Casimir bounds for V₈ as a polyhedron of 3 triangles, 3 quadrilaterals and 1 pentagon

All 8 sites are V⁴⁺ (s = 1/2). H = Σ J Sᵢ·Sⱼ over 13 bonds (model values, cm⁻¹):
J = 200 on 1–2, 1–3, 2–7, 3–5, 4–5, 4–8, 6–7, 6–8
J = 60 on 1–6, 2–3, 3–4, 5–6, 7–8
Bound E₀, the lowest of its 256 energies, by splitting H into solvable pieces.

Bounds are rounded outwards (lower ones down, upper ones up). Gaps, the slack and its shares come from the printed numbers.

If H is a sum of pieces, E₀ is at least the sum of their lowest eigenvalues. S(A) sums the spins on the sites A, so S(A)² = Σ s(s+1) + 2Σ Sᵢ·Sⱼ. Two such spins of sizes a and b, coupled to c (written a ⊗ b → c), have S(A)·S(B) = [c(c+1) − a(a+1) − b(b+1)]/2. Images are under (1 5)(2 4)(7 8).

Minimizing each bond, E₀ ≥ −8×200×(1/2)×(1/2 + 1) − 5×60×(1/2)×(1/2 + 1) = −1425. That would need S₃·S(1,2,4,5) = −4×0.75 = −3, below its minimum −1.5.

A star is a site with some of its neighbours. A linear program shares the couplings among stars:
  60 S₆·S(1,5,7,8) ≥ −60×(1/2)×(2 + 1) = −90
  60 S₂·S(1,3,7) ≥ −60×(1/2)×(3/2 + 1) = −75; likewise S₄·S(3,5,8)
  30 S₇·S(2,6,8) ≥ −30×(1/2)×(3/2 + 1) = −37.5; likewise S₈·S(4,6,7)
  140 S₁·S(2,3) ≥ −140×(1/2)×(1 + 1) = −140; likewise S₅·S(3,4)
  60 S₃·S(1,5) ≥ −60×(1/2)×(1 + 1) = −60
  110 S₇·S(2,6) ≥ −110×(1/2)×(1 + 1) = −110; likewise S₈·S(4,6)
Pairs in several pieces get their full J: 140 + 60 = 200 on 1–2, 1–3; 110 + 60 + 30 = 200 on 2–7, 6–7; 2×30 = 60 on 7–8 (and pairs equivalent by symmetry). So E₀ ≥ −90 − 2×75 − 2×37.5 − 2×140 − 60 − 2×110 = −875. No weights do better: ⟨Sᵢ·Sⱼ⟩ = −0.5 on 1–2, 1–3, 2–7, 3–5, 4–5, 4–8, 6–7, 6–8; −0.25 on 1–6, 2–3, 3–4, 5–6, 7–8 obeys all such inequalities at this energy. But it makes S(1,2,3)² = 2.25 + 2×(−2×0.5 − 0.25) = −0.25, below its minimum 0.75.

Adding triangles:
  40 S₁·S(2,3,6) ≥ −40×(1/2)×(3/2 + 1) = −50; likewise S₅·S(3,4,6)
  20 S₆·S(1,7,8) ≥ −20×(1/2)×(3/2 + 1) = −25; likewise S₆·S(5,7,8)
  30 S(1,2,3)² ≥ 30×(1/2)×(3/2) = 22.5; likewise S(3,4,5)²
  100 S₂·S(1,7) ≥ −100×(1/2)×(1 + 1) = −100; likewise S₄·S(5,8)
  100 S₃·S(1,5) ≥ −100×(1/2)×(1 + 1) = −100
  30 S(6,7,8)² ≥ 30×(1/2)×(3/2) = 22.5
  100 S₇·S(2,6) ≥ −100×(1/2)×(1 + 1) = −100; likewise S₈·S(4,6)
Pairs in several pieces get their full J: 100 + 60 + 40 = 200 on 1–2, 1–3; 40 + 20 = 60 on 1–6; 2×100 = 200 on 2–7; 100 + 60 + 2×20 = 200 on 6–7 (and pairs equivalent by symmetry). Subtract the squares' s(s+1) terms, 270×0.75 = 202.5. So E₀ ≥ −2×50 − 2×25 + 2×22.5 − 2×100 − 100 + 22.5 − 2×100 − 202.5 = −785. Bicliques such as S(1,5)·S(3,6) gain nothing.

Any state's mean energy bounds E₀ from above. A collinear state with 2, 3, 4, 6 down frustrates 2–3, 3–4, 7–8 and gives −8×50 − 2×15 + 3×15 = −385. In a coupled state Sᵢ acts as gᵢS(A) (projection theorem), with g = 1 at first. Joining A to B adds the energy K times the product S(A)·S(B), where K = Σ J gᵢgⱼ over the bonds between them:
  Align S(2,6) to 1: g = 1/2.
  Align S(5,8) to 1: g = 1/2.
  S(2,6) with S₇, 1 ⊗ 1/2 → 1/2: product (0.75 − 2 − 0.75)/2 = −1, K = 2×200×(1/2) = 200, energy −200; g scales by (2 − 1)/0.75 = 4/3 and −1/3.
  S(2,6,7) with S₃, 1/2 ⊗ 1/2 → 1: product (2 − 0.75 − 0.75)/2 = 0.25, K = 60×(2/3) = 40, energy 10; g scales by 1/2 and 1/2.
  S₁ with S(2,3,6,7), 1/2 ⊗ 1 → 1/2: product (0.75 − 0.75 − 2)/2 = −1, K = 200×(1/3) + 200×(1/2) + 60×(1/3) = 560/3, energy −560/3; g scales by (0.75 − 1)/0.75 = −1/3 and 4/3.
  S(1,2,3,6,7) with S(5,8), 1/2 ⊗ 1 → 1/2: product (0.75 − 0.75 − 2)/2 = −1, K = 200×(1/2)×(2/3) + 60×(4/9)×(1/2) + 200×(4/9)×(1/2) + 60×(−2/9)×(1/2) = 1060/9, energy −1060/9; g scales by (0.75 − 1)/0.75 = −1/3 and 4/3.
  S(1,2,3,5,6,7,8) with S₄, 1/2 ⊗ 1/2 → 0: product (0 − 0.75 − 0.75)/2 = −0.75, K = 60×(−2/9) + 2×200×(2/3) = 760/3, energy −190.
So E₀ ≤ −200 + 10 − 560/3 − 1060/9 − 190 = −6160/9, with S = 0.

method | certified E₀ | relative gap to −724.91
13 bonds | ≥ −1425.00 | 96.6%
+ 46 stars | ≥ −875.00 | 21%
+ 3 triangles | ≥ −785.00 | 8.3%
+ 3 bicliques | ≥ −785.00 | 8.3%
+ mixtures of S(A)², S(B)², S(A)·S(B) (<0.1 s) | ≥ −785.00 | 8.3%
SDP, ⟨O†O⟩ ≥ 0 for O linear in the spins (16 moments, <0.1 s) | ≥ −1155.01 | 59%
SDP, O quadratic (127 moments, <0.1 s) | ≥ −725.06 | 0.021%
collinear | ≤ −385.00 | 47%
coupled | ≤ −684.44 | 5.6%
diagonalization (blocks ≤ 28, <0.1 s) | −724.92 to −724.91 | 0

Uncertified ⟨Sᵢ·Sⱼ⟩, averaged over images, in the ground state (coupled state in brackets): −0.406 (−0.417) on 1–2, −0.463 (−0.417) on 1–3, −0.266 (−0.278) on 1–6, 0.172 (0.167) on 2–3, −0.533 (−0.500) on 2–7, −0.404 (−0.361) on 6–7, 0.146 (0.111) on 7–8. The last split's slack, −724.91 + 785 = 60.09, divides among its pieces by how far their means in that state (from unrounded correlations) exceed their minima:
piece | mean | minimum | share with images
100 S₇·S(2,6) | −93.6 | −100 | 21%
100 S₂·S(1,7) | −93.9 | −100 | 20%
40 S₁·S(2,3,6) | −45.4 | −50 | 15%
100 S₃·S(1,5) | −92.7 | −100 | 12%
20 S₆·S(1,7,8) | −21.5 | −25 | 12%
30 S(1,2,3)² | 25.6 | 22.5 | 10%
30 S(6,7,8)² | 27.8 | 22.5 | 9%
Rounding makes the shares total 99%.

Diagonalization finds S = 0 for the ground state. It puts other total spins, led by 1, above −609.77, so at least 115.14 cm⁻¹ higher.